Two bosons in a one-dimensional trap with a point barrier

Two identical bosons A of mass 1 move on a continuous line, each in a harmonic trap with ħ = ω = 1, at whose centre sits a fixed point barrier B. Pairs repel by gδ(x − x′), with g(AA) = 0.5 and g(AB) = 3. E is the third level of odd parity.

Bounds are rounded outwards (lower ones down, upper ones up). Gaps come from the printed numbers.

In mass-scaled coordinates this is a plane oscillator, where a pair of reduced mass μ makes a δ line of strength γ = g√μ: 0.5√(1/2) = 0.35355 for AA and 3√1 = 3.0000 for AB. Each ordering fills a wedge of angle φ, with cos²φ = (1/2) × 1/1² = 1/2 (45.00°) for AAB and φ = 90° for ABA. Free levels are 2, 4, 4, 6, 6, 6, 8, 8, …, and hard cores on all three pairs give 3 + 180°/45.00° in AAB, so 4 ≤ E ≤ 7.

In the free states with (3, 0) and (1, 2) quanta along and across AA, √π V = 0.35355 × [[1, 0], [0, 1/2]] + 2 × 3.0000 × [[5/16, 0.1083], [0.1083, 7/16]] ≈ [[2.229, 0.650], [0.650, 2.802]], with eigenvalues 1.805 and 3.226, so first order estimates 4 + 3.226/√π = 5.820.

Weinstein weakens each line by letting it act on only n Hermite modes. With G their free resolvent, each negative eigenvalue of 1/γ + G(ε) is a level lifted above ε. Take ε = 4.56 and the mode x exp(−x²/2), which leaves 3.06 for the motion across. On one line G = Γ(−1.28)/2Γ(−0.78) = −0.3323. Between lines whose directions differ by θ, √π G = Σⱼ C(2j, j) 4⁻ʲ cos²ʲ⁻¹θ (cos²θ − 2j sin²θ)/(2j + 2 − ε):
AA and AB, θ = 45.00°: √(1/2) × [−1/2.56 + (1/4)/0.56 − (9/32)/1.44 − (25/128)/3.44 − (245/2048)/5.44 + …], so the whole series gives G = −0.0938
AB and the other AB, θ = 180° − 90.00°: G = 0 at a right angle.
On AA and the normalized sum of the AB modes (whose coupling to AA gains √2), 1/γ + G = [[2.8284 − 0.3323, −0.1327], [−0.1327, 0.3333 − 0.3323 + 0]], with eigenvalues −0.0060 and 2.50. Of three free levels under 4.56, two can stay, so E ≥ 4.56. At 4.61, [[2.548, −0.154], [−0.154, 0.053]] lifts zero of three, too few.

Rayleigh–Ritz with polynomials in each wedge's polar coordinates gives upper bounds. Gaps are relative to the shift from 4, about 0.871.
n | trial functions | lower | upper | gap | time
1 | hard cores | 4.56 | 7.00 | 280% | 70 ms
2 | 12 | 4.84 | 5.82 | 113% | 90 ms
4 | 40 | 4.87028 | 4.87122 | 0.11% | 0.10 s
8 | 84 | 4.871106 | 4.871202 | 0.011% | 0.13 s
16 | 180 | 4.871187 | 4.871202 | 0.0017% | 0.27 s
32 | 288 | 4.8711989 | 4.8712011 | 0.00025% | 0.70 s
So 4.8711989 ≤ E ≤ 4.8712011. Eight modes give 4.688 without AA (whose trial ⟨V⟩ is 0.190) and 4.174 without AB (whose trial ⟨V⟩ is 0.274).

The same methods enclose the other low levels of this symmetry.
level | free | bounds (lower at n = 8) | all cores hard
lowest | 2 | [2.938611, 2.938640] | 1 + 180°/45.00° ≈ 5.000 in AAB
second | 4 | [4.623160, 4.623166] | 1 + 360°/90.00° ≈ 5.000 in ABA
fourth | 6 | [6.553401, 6.553417] | 3 + 360°/90.00° ≈ 7.000 in ABA
fifth | 6 | [6.738085, 6.738107] | 5 + 180°/45.00° ≈ 9.000 in AAB
sixth | 6 | [6.82433, 6.82454] | 1 + 360°/45.00° ≈ 9.000 in AAB

Scaling all couplings:
g(AA), g(AB) | lower at n = 16 | upper
0.05, 0.3 | 4.1640689 | 4.1640691
0.25, 1.5 | 4.5812961 | 4.5812996
1, 6 | 5.225112 | 5.225143
5, 30 | 6.207637 | 6.207665